Consistent marginals for the spin-(1, ½) Heisenberg ladder with unequal legs

Each cell n ∈ ℤ has spins aₙ and bₙ of lengths 1 and ½ (ħ = 1), and

H = Σₙ [aₙ·aₙ₊₁ − 0.75 bₙ·bₙ₊₁ + 0.5 aₙ·bₙ].

Bound the ground-state energy per cell, e, by requiring a cluster's density matrix to look translation invariant.

Gaps and percentages come from the printed, rounded numbers, unless stated otherwise.

On the consecutive sites a₁, b₁, a₂, b₂, a₃ (written a₁…a₃), sharing each term equally among its copies gives

K = (1/2) (a₁·a₂ + a₂·a₃) − (3/4) b₁·b₂ + (1/4) (a₁·b₁ + a₂·b₂),

whose translates add up to H. The lowest sectors of K begin at −1.764 for total spin 0 (4 multiplets), −1.8157 for 1 (9) and −1.681 for 2 (8). So e ≥ −1.8157 (bounds are verified and rounded outwards). Averaged over translations, the true state has the same reduced density matrix (marginal) on a₁b₁a₂ and a₂b₂a₃, and minimizing ⟨K⟩ under that condition raises the bound to −1.7484. To see what matters, each row below requires one more operator to have the same mean on all its copies in the cluster. Each was picked for its gain and simplicity, from up to 13 tried at that step.

operator | copies' means in the previous optimal density matrix | e ≥ | part of the full gain so far | lost if only this row is dropped (from unrounded values)
aₙ·bₙ | −0.77, −0.15 | −1.7627 | 79% | 20%
bₙ·aₙ₊₁ | 0.09, 0.27 | −1.7504 | 97% | 9%
{aₙ·aₙ₊₁, aₙ₊₁·bₙ} (anticommutator) | −0.494, −0.438 | −1.7490 | 99% | 2%

The multipliers of these conditions add terms that cancel between translates. Rounded, they give the certificate

K′ = 0.5 a₁·a₂ + 0.5 a₂·a₃ − 0.75 b₁·b₂ + 0.1 a₁·b₁ + 0.4 a₂·b₂ − 0.22 b₁·a₂ + 0.22 b₂·a₃ − 0.05 {a₁·a₂, a₂·b₁} + 0.05 {a₂·a₃, a₃·b₂}.

The lowest sectors of K′ begin at −1.679 for total spin 0, −1.748 for 1 and −1.7503 for 2. So e ≥ −1.7503. The last row's −1.7490 uses the multipliers before rounding, and the full −1.7484 uses all the conditions, in separate certificates.

On b₁…a₄, equal shares give −1.836, and equal marginals on b₁…a₃ and b₂…a₄ give −1.733.

operator | copies' means in the previous optimal density matrix | e ≥ | part of the full gain so far | lost if only this row is dropped (from unrounded values)
bₙ·aₙ₊₁ | −0.68, 0.44, 0.21 | −1.762 | 72% | 16%
aₙ·bₙ | −0.46, −0.24 | −1.7502 | 83% | 1%
bₙ·aₙ₊₂ | −0.15, −0.31 | −1.740 | 93% | 2%
{bₙ·aₙ₊₁, aₙ₊₁·aₙ₊₂} (anticommutator) | −0.249, −0.314 | −1.738 | 95% | 0.7%
{bₙ·aₙ, aₙ·aₙ₊₁} (anticommutator) | 0.527, 0.462 | −1.737 | 96% | 2%
bₙ·bₙ₊₁ | 0.217, 0.211 | −1.736 | 97% | 1%
{bₙ·aₙ₊₂, aₙ₊₂·bₙ₊₁} (anticommutator) | 0.23, 0.14 | −1.735 | 98% | 1%

Rounded, the multipliers of these conditions give

K″ = 0.5 a₂·a₃ + 0.5 a₃·a₄ − 0.08 b₁·b₂ − 0.67 b₂·b₃ + 0.16 a₂·b₂ + 0.34 a₃·b₃ + 0.12 b₁·a₂ − 0.32 b₂·a₃ + 0.2 b₃·a₄ + 0.06 b₁·a₃ − 0.06 b₂·a₄ + 0.04 {b₁·a₂, a₂·a₃} − 0.04 {b₂·a₃, a₃·a₄} + 0.04 {b₂·a₂, a₂·a₃} − 0.04 {b₃·a₃, a₃·a₄} + 0.02 {b₁·a₃, a₃·b₂} − 0.02 {b₂·a₄, a₄·b₃}.

The lowest sectors of K″ begin at −1.733 for total spin ½, −1.734 for 3/2 and −1.736 for 5/2. So e ≥ −1.736. The last row's −1.735 uses the multipliers before rounding, and the full −1.733 uses all the conditions, in separate certificates.

Matrix-product states of bond dimension χ give e ≤ −1.578 (χ = 2), −1.607 (χ = 4), −1.623 (χ = 8) and −1.625 (χ = 16 to 32). The best product state found has −1.236, so the correlation energy is about 0.389. The table's three lower bounds impose no condition, equal means for the terms of H, and equal marginals. The gap from the third to −1.625 is given relative to the correlation energy.

best cluster tried of each length | states | no condition | terms of H | marginals | gap | time
a₁…b₂ | 36 | −2.212 | −2.212 | −2.212 | 151% | 0.4 s
a₁…a₃ | 108 | −1.8157 | −1.762 | −1.7484 | 32% | 0.1 s
b₁…a₄ | 216 | −1.836 | −1.762 | −1.733 | 28% | 0.1 s
a₁…a₄ | 648 | −1.808 | −1.735 | −1.719 | 24% | 0.2 s
a₁…b₄ | 1296 | −1.791 | −1.725 | −1.718 | 24% | 0.4 s
a₁…a₅ | 3888 | −1.740 | −1.683 | −1.662 | 9.5% | 6 s

Hence −1.662 ≤ e ≤ −1.625. The lower bound comes from the marginals on a₁…a₅, by a separate certificate that is not printed. On a₁…a₅, operators outside H close 36% of the gap left at −1.683.

uncertified mean | optimum on 5 spins | on 9 | trial state
aₙ·aₙ₊₁ | −1.458 | −1.406 | −1.367
bₙ·bₙ₊₁ | 0.189 | 0.213 | 0.206
aₙ·bₙ | −0.296 | −0.192 | −0.209
bₙ·aₙ₊₁ | 0.142 | 0.109 | 0.115
{aₙ·aₙ₊₁, aₙ₊₁·bₙ} | −0.468 | −0.318 | −0.339

The optimum has entropy 2.67 bits on a₁…a₃ but 2.81 on a₁b₁a₂, a drop that no translation-invariant state can have. On a₁…a₅ the drop is 0.11 bits.

With coefficient g on O = aₙ·bₙ, equal marginals within a₁…b₄ and freshly optimized trial states with χ ≤ 16 give:

g | e ≥ | e ≤ | product state | gap | ⟨O⟩ at the optimum | in the trial state
0.25 | −1.696 | −1.597 | −1.200 | 25% | −0.061 | −0.066
0.5 | −1.718 | −1.625 | −1.236 | 24% | −0.122 | −0.207
0.75 | −1.775 | −1.714 | −1.294 | 15% | −0.525 | −0.567
1 | −1.938 | −1.892 | −1.371 | 8.8% | −0.950 | −0.830
1.5 | −2.418 | −2.345 | −1.571 | 9.4% | −0.970 | −0.942